Temple's bound for LiHe₂H₃⁹⁺ as a piece of the simple cubic lattice

Nuclei 1–6, of charges 1, 2, 3, 1, 1, 2, are fixed at (0,0,1), (1,0,1), (1,1,1), (2,1,0), (2,1,1) and (3,1,1), in units of 1.2. An electron in ℝ³, at distances r₁, …, r₆ from them, has H = −½Δ − 1/r₁ − 2/r₂ − 3/r₃ − 1/r₄ − 1/r₅ − 2/r₆ in atomic units. We enclose its ground energy E from a trial function's mean ⟨H⟩ and variance σ².

Bounds are rounded outwards (lower ones down, upper ones up), and gaps come from the printed numbers. Each basis's ⟨H⟩ and Eckart's numerator are rounded up, and ρ and Eckart's denominator down.

The point group is C₁, and no two sites are equivalent. The distances, which the sums use unrounded, are
site | to 1 | to 2 | to 3 | to 4 | to 5 | to 6 | others' charge/distance, summed | ⟨H⟩ in its 1s orbital
1 | 0 | 1.2 | 1.70 | 2.94 | 2.68 | 3.79 | 4.67 | −4.67
2 | 1.2 | 0 | 1.2 | 2.08 | 1.70 | 2.68 | 5.15 | −7.05
3 | 1.70 | 1.2 | 0 | 1.70 | 1.2 | 2.4 | 4.51 | −9.00
4 | 2.94 | 2.08 | 1.70 | 0 | 1.2 | 1.70 | 5.08 | −5.10
5 | 2.68 | 1.70 | 1.2 | 1.2 | 0 | 1.2 | 6.55 | −5.94
6 | 3.79 | 2.68 | 2.4 | 1.70 | 1.2 | 0 | 3.68 | −5.65

If ρ is at most the next level, then ⟨(H−E)(H−ρ)⟩ ≥ 0, so E ≥ ⟨H⟩ − σ²/(ρ − ⟨H⟩) once ⟨H⟩ < ρ. Birman–Schwinger with N Sturmian shells on each of the 6 sites and a bounded tail certifies these floors under the first three levels:
N | lowest | second | third | time
2 | −14.3 | −11.0 | −11.0 | 60 ms
4 | −10.3 | −7.61 | −7.00 | 0.1 s
6 | −9.50 | −7.00 | −6.50 | 0.5 s
8 | −9.296 | −6.840 | −6.426 | 3.9 s
So take ρ = −6.84.

As a first trial function u, add up
e^(−r₂²) + e^(−8r₂²);
3e^(−r₃²) + 10e^(−8r₃²).
With T = −½Δ and V = T − H, normalized u has ⟨T⟩ = 3.59, ⟨V⟩ = 12.35, ‖Tu‖² = 48.2, 2⟨Tu,Vu⟩ = 155.1 and ⟨V²⟩ = 207.6. So ⟨H⟩ is in [−8.77, −8.76] and σ² = ‖Hu‖² − ⟨H⟩² ≈ 48.2 − 155.1 + 207.6 − 76.8, from unrounded integrals, is at most 23.9, which gives E ≥ −8.77 − 23.9/1.92 ≥ −21.3.

Now give each site Gaussians with exponents 0.2×2.5ʲ, j = 0–31 for s, 1–10 for p, 1–6 for d and 2–4 for f; the interval integrals take 19 s. Temple uses the Ritz vector, and Lehmann's bound is Temple's maximized over the basis, which grows in j or in angular momentum, whichever gives the smaller σ². The split is the percentage of σ² within 0.04 of a site, from 0.04 to 0.4, and beyond 0.4 (uncertified).
basis | size | ⟨H⟩ | σ² ≤ | split | Temple | Lehmann | its gap/(−E)
s, j≤3 | 24 | −8.673 | 19.2 | 37/53/10 | −19.15 | −14.85 | 68%
s, j≤6 | 42 | −9.070 | 14.7 | 85/13/2 | −15.67 | −12.54 | 38%
s, j≤10 | 66 | −9.083 | 3.26 | 88/3/9 | −10.54 | −10.25 | 13%
s, j≤15 | 96 | −9.083 | 0.679 | 45/11/44 | −9.39 | −9.37 | 3.1%
sp, j≤15 | 276 | −9.138 | 0.322 | 91/2/7 | −9.28 | −9.27 | 1.4%
sp, j≤20 | 306 | −9.1386 | 0.0603 | 52/11/37 | −9.165 | −9.162 | 0.26%
spd, j≤20 | 486 | −9.1401 | 0.0324 | 93/2/5 | −9.155 | −9.154 | 0.15%
spd, j≤25 | 516 | −9.14012 | 0.00547 | 59/10/31 | −9.1425 | −9.1422 | 0.023%
spd, j≤31 | 552 | −9.140122 | 0.00270 | 16/20/64 | −9.14130 | −9.14098 | 0.0094%
spdf, j≤31 | 678 | −9.140180 | 0.000672 | 37/17/46 | −9.14048 | −9.14041 | 0.0025%
In the last row Temple's bound is 0.000672/2.30 ≈ 0.00029 under ⟨H⟩, and beats the Sturmian floor −9.296.

Raising the top exponent from 1.8×10⁷ to 1.8×10⁹ divides σ² by 5.9 and lifts Temple's bound by 0.013, while the unrounded ⟨H⟩ moves by less than 10⁻⁹. A missing cusp costs variance in proportion to (charge × ψ)² at the site. The best ψ has |ψ| = 0.040 at {1}, |ψ| = 0.42 at {2}, |ψ| = 2.8 at {3}, |ψ| = 0.040 at {4}, |ψ| = 0.18 at {5} and |ψ| = 0.017 at {6}, which, counting every site, predicts shares of <1%, 1%, 99%, <1%, <1% and <1%; within 0.04 of the sites, the row spd, j≤20 has <1%, 1%, 99%, <1%, <1% and <1%. In the row s, j≤6, Lehmann's vector cuts Temple's error, measured from −9.140180, 1.9-fold although only 68% of it is the wanted state; 16% is the last row's second Ritz state, at −6.74.

Leaving out some of the 678 functions moves the two unrounded bounds as follows:
left out | ⟨H⟩ rises by | Lehmann falls by
j>10 | 5.6×10⁻⁵ | 0.71
exponents up to 0.5 | 0.00011 | 0.00039
p | 0.0078 | 0.033
d | 0.0012 | 0.0066
f | 5.8×10⁻⁵ | 0.00057
those on {1} | 6.0×10⁻⁵ | 0.00056
those on {2} | 0.014 | 0.012
those on {3} | 0.70 | 0.89
those on {4} | 5.6×10⁻⁵ | 0.00058
those on {5} | 0.00098 | 0.0085
those on {6} | 2.1×10⁻⁵ | 9.3×10⁻⁵

The second level's floor from N = 2, −11.0, is under E itself and can't serve as ρ. With ρ = −7.61 from N = 4, Temple's last gap would be 0.00044 in place of 0.00029. Lehmann's method with two levels under ρ = −6.43 gives E ≥ −9.14038. Its floor for the second level, with the second Ritz value, puts that level in [−6.73725, −6.73628], which is [2.4029, 2.4041] above E. By Eckart's inequality, at most (⟨H⟩ − E)/(ρ − E) ≤ 0.00020/2.30 ≤ 8.7×10⁻⁵ of the last Ritz vector's squared norm lies outside the true state. Altogether −9.14038 ≤ E ≤ −9.14018.